7 repelling beads joined by 9 springs into two beads bridged by strands of 1, 2, 2 and 4 springs

Classical beads a to g move in three dimensions. Each of the springs ab, ac, bc, bd, bg, cd, ce, ef, fg has the energy r²/2, and each of the 21 pairs of beads adds 1/r, r being their distance. Springs can cross. Enclose the lowest energy E₀.

Bounds are rounded outwards (lower ones down, upper ones up), the best c down, and energies in other dimensions up. Gaps come from the printed bounds.

For any w > 0, 1/r ≥ m(w) − wr²/2 with m = (3/2)w^(1/3), and equality at w = 1/r³. Giving each pair a weight w leaves Σ m(w) plus a quadratic form in the positions, with the matrix Ω = L − L(w), where L is the springs' graph Laplacian and L(w) that of the weights. So Ω ⪰ 0 proves E₀ ≥ Σ m(w).

Equal weights. The degrees are 2, 4, 4, 2, 2, 2, 2, and det(λ − L) = λ(λ − 2)(λ² − 7λ + 9)(λ³ − 9λ² + 23λ − 14). Its lowest nonzero root, 0.8851, must cover the eigenvalue 7w of L(w), so w = 0.1264 (rounded down) and E₀ ≥ 15.80.

Paths. There are 9, 10, 2 pairs at graph distances D = 1, 2, 3. Try w = c/D³. By Cauchy–Schwarz a pair's r² is at most D times the sum of r² along a shortest path, so it loads each spring there by c/D², shared equally among such paths. The loads, divided by c, are
bg ce: 1 + 4/4 + 1/9 = 2.1111
ef fg: 1 + 2/4 + 1/9 = 1.6111
bc: 1 + 2/4 = 1.5
ab ac bd cd: 1 + (3/2)/4 + (1/2)/9 = 1.4306
Loads up to 1 keep Ω ⪰ 0, so c ≈ 0.4737. The unrounded c gives m ≈ 1.1693, 0.5846, 0.3898 and E₀ ≥ 17.14. Testing Ω directly allows c = 0.5977, for 18.53.

Free weights. E is convex in the Gram matrix of the beads, so its minimum in 6 dimensions is easy to find, and its unrounded distances give the best w, here rounded down.
pairs | D | r | w | m
ab ac bd cd | 1 | 1.151 | 0.656 | 1.30334
bc | 1 | 1.046 | 0.873 | 1.43360
bg ce | 1 | 1.381 | 0.379 | 1.08552
ef fg | 1 | 1.201 | 0.576 | 1.24805
ad | 2 | 1.608 | 0.24 | 0.93217
ae ag de dg | 2 | 2.309 | 0.0812 | 0.64955
be cg | 2 | 1.958 | 0.133 | 0.76567
bf cf | 2 | 2.159 | 0.0993 | 0.69461
eg | 2 | 1.842 | 0.16 | 0.81433
af df | 3 | 2.846 | 0.0433 | 0.52673
Ω has the diagonal 0.242, 1.204, 1.204, 0.242, 0.59, 0.563, 0.59, and exact elimination finds only the positive pivots 0.242, 0.715, 0.186, 0.004, 0.004, 0.003. So E₀ ≥ 19.6328. Weights of 14 digits (<0.01 s) give 19.639452, and with the best of 150 descents in 3D,
19.639452 ≤ E₀ ≤ 19.639453.

Relative to the upper bound, the gap is 20% with equal weights, 13% with paths, 5.6% with the best c and under 0.0001% with free weights. The relaxed optimum spans 3 dimensions (numerically), with Σx² = 6.98, 2.24, 1.29 along its principal axes. The best energies found in 1D (23.3891) and in 2D (20.0370) obey the same bound.